Density-matrix bounds for borylethylene (H₂BCHCH₂) as it twists about C1–C2, (6e, 7o)

The model geometry is planar Cs, with these bond lengths in Å: C1–C2 1.35; B–C2 1.54; C1–H1 1.09; C1–H2 1.09; C2–H3 1.09; B–H4 1.21; B–H5 1.21. Angles: B–C2–C1 121°, H3–C2–C1 118°, H1–C1–C2 121°, H2–C1–C2 123°, H4–B–C2 119°, H5–B–C2 122°. Dihedrals: B–C2–C1–H1 0°, H4–B–C2–C1 0°. From there the two halves turn rigidly about C1–C2, until the dihedral H1–C1–C2–B is θ = 0°, 20°, 40°, 55°, 70°, 80° and 90°. At each point H is the Coulomb Hamiltonian of 6 electrons in the 7 natural orbitals of a singlet CASSCF/def2-SVP solution, with 8 inner orbitals kept full. This finite model is defined by its integrals in double precision, and its lower bounds say nothing about the continuum.

Orbitals at 0° (main atomic weights; outer means beyond the valence shells):
1: σ(C1–C2, B–C2); C2 2s 29%, C2 2p 21%, B 2p 20%
2: σ(C1–C2, B–C2); C2 2p 54%, C1 2p 21%
3: π(C1–C2); C2 2p 49%, C1 2p 44%
4: π*(C1–C2); C1 2p 55%, C2 2p 39%
5: σ*(C1–C2); C2 2s 32%, C1 2p 21%, C1 2s 18%
6: σ*(B–C2); C2 2p 34%, B 2p 25%, B 2s 21%
7: partly outer

E(θ) is H's lowest singlet eigenvalue, in millihartree (mEh) from −103.213 hartree. The correlation energy will mean its depth below the restricted Hartree–Fock solution of H that is reached from Φ, the closed-shell determinant of these orbitals with most weight in that state. How do the lower bounds hold up along this path, and do MP2 or coupled cluster fall below them?

Energy bounds are rounded outwards (lower ones down, upper ones up), and MP2, CCSD and CCSD(T) energies towards E. The bounds' gaps, and the percentages that follow, come from the printed numbers.

⟨H⟩ is linear in the one- and two-electron density matrices (the moments), so its minimum under conditions that every state obeys is a lower bound, here certified in interval arithmetic. The minimizing moments are called the optimum. With annihilators a, occupations n = a†a and their total N, ⟨B†B⟩ ≥ 0 for any linear combination B of monomials aa (D), a†a† (Q) or a†a (G). For aaa (T1) or a†aa (T2), the three-electron terms cancel in ⟨B†B + BB†⟩ ≥ 0. The moments are spin-invariant, and obey the sum rules ⟨X(N − 6)⟩ = ⟨XS_z⟩ = 0 for X = 1 or a†a.

Full CI gives the trial state Ψ, which is numerically exact, so the gaps below are the lower bounds' own slack.
θ | natural occupations | weight of Φ | correlation energy | E ≤
0° | 1.98 1.98 1.92 0.08 0.02 0.01 0.01 | 0.94 | 79.1 | −79.797
20° | 1.98 1.98 1.92 0.08 0.02 0.01 0.01 | 0.94 | 79.8 | −72.432
40° | 1.98 1.98 1.90 0.09 0.02 0.02 0.01 | 0.93 | 81.8 | −50.948
55° | 1.98 1.98 1.88 0.11 0.02 0.02 0.01 | 0.92 | 84.4 | −26.677
70° | 1.98 1.98 1.83 0.16 0.02 0.02 0.01 | 0.90 | 88.6 | 2.935
80° | 1.98 1.98 1.73 0.26 0.02 0.02 0.01 | 0.85 | 93.5 | 24.123
90° | 1.99 1.98 1.00 0.99 0.02 0.01 0.01 | 0.31 | 117 | 38.678

Lower bounds, with each gap as a share of the correlation energy:
θ | DQ | DQG | DQG+T1 | DQG+T1+T2
0° | −314 (296%) | −88.00 (10%) | −82.52 (3.4%) | −80.018 (0.28%)
20° | −306 (293%) | −80.70 (10%) | −75.20 (3.5%) | −72.655 (0.28%)
40° | −285 (286%) | −59.39 (10%) | −53.87 (3.6%) | −51.177 (0.28%)
55° | −262 (279%) | −35.36 (10%) | −29.81 (3.7%) | −26.914 (0.28%)
70° | −234 (267%) | −6.20 (10%) | −0.57 (4.0%) | 2.685 (0.28%)
80° | −211 (251%) | 14.37 (10%) | 20.17 (4.2%) | 23.848 (0.29%)
90° | −180 (187%) | 28.46 (8.7%) | 34.57 (3.5%) | 38.458 (0.19%)
mean seconds | 0.1 | 0.2 | 0.5 | 4.4

Next is the DQG optimum, uncertified. An eigenvalue is the least value of a condition's mean square over B with coefficients of norm 1 (– if above −10⁻⁵).
θ | DQG gap | largest difference from Ψ's occupations | T1 eigenvalue | T2 eigenvalue | gap closed by T1
0° | 8.203 | 0.010 | −0.0050 | −0.0073 | 67%
20° | 8.268 | 0.011 | −0.0050 | −0.0073 | 67%
40° | 8.442 | 0.012 | −0.0051 | −0.0076 | 65%
55° | 8.683 | 0.014 | −0.0053 | −0.0078 | 64%
70° | 9.135 | 0.019 | −0.0053 | −0.0083 | 62%
80° | 9.753 | 0.027 | −0.0057 | −0.0088 | 59%
90° | 10.218 | 0.011 | −0.0053 | −0.0081 | 60%

At 0°, Ψ has the leading weights |2220000⟩ 0.943, |2202000⟩ 0.031, |2111100⟩ 0.0045 (digits are occupations of that point's natural orbitals, in order). The DQG optimum violates T1, for example on orbitals 3 [π(C1–C2)], 4 [π*(C1–C2)] and 7 [partly outer]. Take B₁ = a₇↓a₇↑a₄↑ and B₂ = a₄↑a₃↓a₃↑ (braces are anticommutators).
rounded mean of | Ψ | DQG
{B₁†, B₁} = n₄↑n₇↑n₇↓ + (1−n₄↑)(1−n₇↑)(1−n₇↓) = 1 − n₄↑ − n₇↑ − n₇↓ + n₄↑n₇↑ + n₄↑n₇↓ + n₇↑n₇↓ | 0.9562 | 0.9545
{B₂†, B₂} = n₃↑n₃↓n₄↑ + (1−n₃↑)(1−n₃↓)(1−n₄↑) | 0.0026 | −0.0002
{B₁†, B₂} = [n₄↑ + (1−n₄↑)]a†₇↑a†₇↓a₃↓a₃↑ = a†₇↑a†₇↓a₃↓a₃↑ | −0.0366 | −0.0452
The last column's −0.0002 for B₂ is already impossible, and the cross term makes it worse. For B = B₁ + 13B₂, ⟨B†B + BB†⟩ = 0.9545 − 169×0.0002 − 26×0.0452 = −0.2545, against 0.4440 in Ψ. Alone, this 2×2 block gives E ≥ −87.89, closing 1.3% of the gap.

That optimum also violates T2, for example on orbitals 1 [σ(C1–C2, B–C2)], 3 [π(C1–C2)] and 7 [partly outer]. Take B₁ = a†₁↓a₃↑a₁↑ and B₂ = a†₇↓a₇↑a₃↑.
rounded mean of | Ψ | DQG
{B₁†, B₁} = n₁↑(1−n₁↓)n₃↑ + (1−n₁↑)n₁↓(1−n₃↑) = n₁↓ − n₁↑n₁↓ + n₁↑n₃↑ − n₁↓n₃↑ | 0.0029 | 0.0000
{B₂†, B₂} = n₃↑n₇↑(1−n₇↓) + (1−n₃↑)(1−n₇↑)n₇↓ | 0.0007 | −0.0004
{B₁†, B₂} = −[n₃↑ + (1−n₃↑)]a†₁↑a†₇↓a₇↑a₁↓ = −a†₁↑a†₇↓a₇↑a₁↓ | −0.0003 | −0.0012
The last column's −0.0004 for B₂ is already impossible, and the cross term makes it worse. For B = B₁ + B₂, ⟨B†B + BB†⟩ = 0.0000 − 0.0004 − 2×0.0012 = −0.0028, against 0.0030 in Ψ. Alone, this 2×2 block gives E ≥ −87.89, closing 1.3% of the gap.

At 90°, where the DQG gap is largest in mEh, Ψ has the leading weights |2211000⟩ 0.367, |2220000⟩ 0.308, |2202000⟩ 0.304. The DQG optimum violates T1, for example on orbitals 1 [σ(C1–C2)], 3 [nonbonding], 4 [π(B–C2)], 6 [σ*(C1–C2)] and 7 [π*(B–C2)]. Take B₁ = a₄↑a₃↑a₁↑, B₂ = a₇↑a₆↑a₁↑ and B₃ = a₆↑a₄↑a₁↑.
rounded mean of | Ψ | DQG
{B₁†, B₁} = n₁↑n₃↑n₄↑ + (1−n₁↑)(1−n₃↑)(1−n₄↑) = 1 − n₁↑ − n₃↑ − n₄↑ + n₁↑n₃↑ + n₁↑n₄↑ + n₃↑n₄↑ | 0.0007 | 0.0019
{B₂†, B₂} = n₁↑n₆↑n₇↑ + (1−n₁↑)(1−n₆↑)(1−n₇↑) | 0.0020 | 0.0013
{B₃†, B₃} = n₁↑n₄↑n₆↑ + (1−n₁↑)(1−n₄↑)(1−n₆↑) | 0.0007 | 0.0006
{B₁†, B₂} = [n₁↑ + (1−n₁↑)]a†₃↑a†₄↑a₇↑a₆↑ = a†₃↑a†₄↑a₇↑a₆↑ | 0.0000 | −0.0016
{B₁†, B₃} = −[n₁↑n₄↑ − (1−n₁↑)(1−n₄↑)]a†₃↑a₆↑ = (1 − n₁↑ − n₄↑)a†₃↑a₆↑ | 0.0000 | −0.0009
{B₂†, B₃} = −[n₁↑n₆↑ − (1−n₁↑)(1−n₆↑)]a†₇↑a₄↑ = (1 − n₁↑ − n₆↑)a†₇↑a₄↑ | −0.0003 | −0.0011
For B = B₁ + B₂ + B₃, the last column gives ⟨B†B + BB†⟩ = 0.0019 + 0.0013 + 0.0006 − 2×0.0016 − 2×0.0009 − 2×0.0011 = −0.0034, against 0.0028 in Ψ. Alone, this 3×3 block gives E ≥ 28.49, closing 0.3% of the gap.

That optimum also violates T2, for example on orbitals 2 [σ(B–C2)], 3 [nonbonding], 4 [π(B–C2)] and 5 [σ*(B–C2)]. Take B₁ = a†₄↓a₅↑a₂↑ and B₂ = a†₃↓a₅↑a₂↑.
rounded mean of | Ψ | DQG
{B₁†, B₁} = n₂↑(1−n₄↓)n₅↑ + (1−n₂↑)n₄↓(1−n₅↑) = n₄↓ − n₂↑n₄↓ + n₂↑n₅↑ − n₄↓n₅↑ | 0.0011 | 0.0021
{B₂†, B₂} = n₂↑(1−n₃↓)n₅↑ + (1−n₂↑)n₃↓(1−n₅↑) | 0.0011 | 0.0000
{B₁†, B₂} = −[n₂↑n₅↑ − (1−n₂↑)(1−n₅↑)]a†₃↓a₄↓ = (1 − n₂↑ − n₅↑)a†₃↓a₄↓ | 0.0000 | 0.0013
In the last column B₂ has a mean square of about zero, which by Cauchy–Schwarz leaves no room for such a cross term. For B = B₁ − 2B₂, ⟨B†B + BB†⟩ = 0.0021 + 4×0.0000 − 4×0.0013 = −0.0031, against 0.0055 in Ψ. Alone, this 2×2 block gives E ≥ 28.48, closing 0.2% of the gap.

MP2, CCSD (iterated from the CISD amplitudes) and CCSD(T) are floating-point values for the same H, on the restricted Hartree–Fock solution that Φ relaxes to. A value below a lower bound is marked with the first rung that shows it. Unmarked values lie above E.
θ | HOMO–LUMO gap (hartree) | MP2 | CCSD | CCSD(T)
0° | 0.56 | −62.8 | −78.64 | −79.46
20° | 0.55 | −55.0 | −71.23 | −72.08
40° | 0.51 | −32.1 | −49.57 | −50.55
55° | 0.47 | −5.9 | −25.03 | −26.22
70° | 0.41 | 27.4 | 5.1 | 3.48
80° | 0.36 | 54.0 | 27.2 | 24.64
90° | 0.28 | 96.5 | 45.7 | 2.9 < DQG
CCSD(T) is below this H's exact energy at 90°, by at least 38.458 − 2.9 = 35.558 mEh (30% of the correlation energy).

One point's lower bound and another's upper bound enclose E(90°) − E(0°), which the trial energies put at 118.475.
conditions | at least | at most | width over that
DQG | 28.46 − (−79.797) = 108.257 | 38.678 − (−88.00) = 126.678 | 16%
DQG+T1 | 34.57 − (−79.797) = 114.367 | 38.678 − (−82.52) = 121.198 | 5.8%
DQG+T1+T2 | 38.458 − (−79.797) = 118.255 | 38.678 − (−80.018) = 118.696 | 0.37%
DQG+T1 proves that 0° is the lowest of these points in this orbital space, whereas DQG cannot rule out 20°.